Rabi-coupled bosons on the Kekulé honeycomb lattice at filling 1

Each site of the infinite Kekulé honeycomb lattice (disjoint hexagons, joined by link bonds) holds any number of bosons a and b, with n = n_a + n_b. A site has 2 hexagon bonds and 1 link bond.
H = −Σ_hexagon K_ij − ¼ Σ_link K_ij + Σ u_i, with K_ij = a_i†a_j + b_i†b_j + h.c. and u = (5/2)n_a(n_a − 1) + (5/2)n_b(n_b − 1) − ½(a†b + b†a).
Bound e, the lowest energy per site at mean density ⟨n⟩ = 1.

Bounds and percentage ranges are rounded outwards (lower ends down, upper ends up). Gaps and other percentages come from the printed numbers.

Anderson's bound writes H as a sum of overlapping cluster Hamiltonians h, each at least its lowest level. A chemical potential handles the density: replacing u by v = u + 1.1n shifts e by 1.1. Each h conserves N = Σ n, so small N can be diagonalized (levels at or near the minimum are rounded down, to certified floors). For the tail of large N, h is bounded by a sum of one-site floors, since ±K_ij ≤ n_i + n_j, and minimizing over the composition, with a†b + b†a ≤ n, gives u ≥ (5/4)n² − 3n.
A hexagon bond has h = −K₁₂ + (4/9)(v₁ + v₂). On |b, b⟩, |a, b⟩, |a, a⟩, |b², 0⟩, |ab, 0⟩, |a², 0⟩ (symmetrized) it is [44/45, −(2/9)√2, 0, −2, 0, 0; −(2/9)√2, 44/45, −(2/9)√2, 0, −2, 0; 0, −(2/9)√2, 44/45, 0, 0, −2; −2, 0, 0, 3.2, −(2/9)√2, 0; 0, −2, 0, −(2/9)√2, 44/45, −(2/9)√2; 0, 0, −2, 0, −(2/9)√2, 3.2]. For N = 0…5 the lowest levels are 0, −0.733, −1.2083, −1.188, −0.761, 0.3. For whole n the floor is (5/9)n² − (83/45)n ≥ n − 53/15 on each end, so h ≥ N − 106/15, which is at least −1.0667 from N = 6 on.
A link bond has 1/4 times the h of a hexagon bond.
So e ≥ −1.1 − 1.2083 + 1/2 × (−0.3021) ≥ −2.460.

For the star of bonds around a site, let h be 0.57u + 0.75n at the centre, plus the mean of 0.4u + 0.69n − K over its 2 hexagon neighbours, plus 0.03u + 0.1n − 0.125K for its link neighbour. For N = 0…7 the lowest levels are 0, −0.375, −0.606, −0.6906, −0.6915, −0.639, −0.535, −0.375, and none is below −0.161 from there to N = 14. For whole n the floor is 0.7125n² − 2.085n ≥ 0.6n − 2.52 on the centre, 0.25n² − 0.755n ≥ 0.6n − 1.815 on each of 2 tips and 0.0375n² − 0.115n ≥ 0.6n − 3.4 on one tip, so h ≥ 0.6N − 9.55, which is at least −0.55 from N = 15 on. The stars add up to H with u replaced by u + 1.54n, so e ≥ −1.54 − 0.6915 ≥ −2.232.

Trial states bound e from above. The best Gutzwiller product of one-site states that was found has probabilities P(0), P(1), … ≈ 0.277, 0.478, 0.215, 0.028, 0.002, <0.001, … with |⟨a⟩| = 0.66 and |⟨b⟩| = 0.66. From its unrounded amplitudes, on-site energy −0.0499 and hopping −1.9895 give e ≤ −2.039. Products of clusters of 2 sites, holding 1/2 of the hexagon bonds, give −2.071.

In the table, a cluster's bonds first have equal weights within a class, each with its share of its ends. Then each u, n and bond gets its own weight. The chemical potential is optimized for every entry. Sectors up to the listed N (lower for a row's smaller clusters) are certified one by one, on symmetric states, which hold the lowest level by Perron–Frobenius. Gaps from the reweighted bounds to −2.071 are relative to T = 2.00, the size of the hopping energy in the cluster product.
clusters | sites | N ≤ | states in the largest sector | e ≥ (equal) | e ≥ (reweighted) | gap | seconds
bonds | 2, 2 | 18 | 670 | −2.460 | −2.460 | 19% | 0.8
pairs of adjacent bonds of one class + link bonds | 3, 2 | 10 | 1547 | −2.309 | −2.303 | 12% | 0.4
stars | 4 | 15 | 87780 | −2.234 | −2.232 | 8.1% | 38

Once averaged over the lattice's symmetries, a state has the same ⟨n⟩, ⟨u⟩ and ⟨K⟩ throughout each class, and reweighting exploits that. The optimum of the equally weighted stars has these uncertified averages:
part | averages | its best share of the class's u or K
α: 1 site of degree 3 | ⟨n⟩ = 1.00, ⟨u⟩ = −0.12 | 0.57
β: 2 sites of degree 1 | ⟨n⟩ = 1.00, ⟨u⟩ = −0.16 | 0.40
γ: 1 site of degree 1 | ⟨n⟩ = 1.00, ⟨u⟩ = −0.22 | 0.03
2 hexagon bonds α–β | ⟨K⟩ = 1.88 | 1.00
1 link bond α–γ | ⟨K⟩ = 1.72 | 1.00
After reweighting, ⟨u⟩ = −0.14 on sites, ⟨K⟩ = 1.87 on hexagon bonds and ⟨K⟩ = 1.76 on link bonds. Leaving the weights of n or of u unoptimized gives −2.232 or −2.234. With all weights free, also making equivalent sites agree on every P(n) up to n = 4 gives −2.228. At the reweighted optimum (−2.232) the 4-site cluster has N = 4, and P(n) ≈ 0.256, 0.506, 0.221, 0.017, <0.001, … on a site of degree 3, against 0.272, 0.485, 0.216, 0.026, 0.001, <0.001, … in the cluster product. Thus −2.228 ≤ e ≤ −2.071, and the Gutzwiller bound is too high by 1.6% to 9.5% of T.

With the hopping scaled by s, using reweighted pairs of adjacent bonds of one class + link bonds:
s | e ≥ | Gutzwiller e ≤
1/4 | −0.789 | −0.687
1/2 | −1.266 | −1.094
3/4 | −1.777 | −1.552
5/4 | −2.837 | −2.544
3/2 | −3.378 | −3.061
2 | −4.472 | −4.119
As e is concave in s, the true hopping energy at s = 1 is at least (−4.472 + 2.071)/1 = −2.401 and at most (−2.071 + 0.789)/0.75 < −1.709.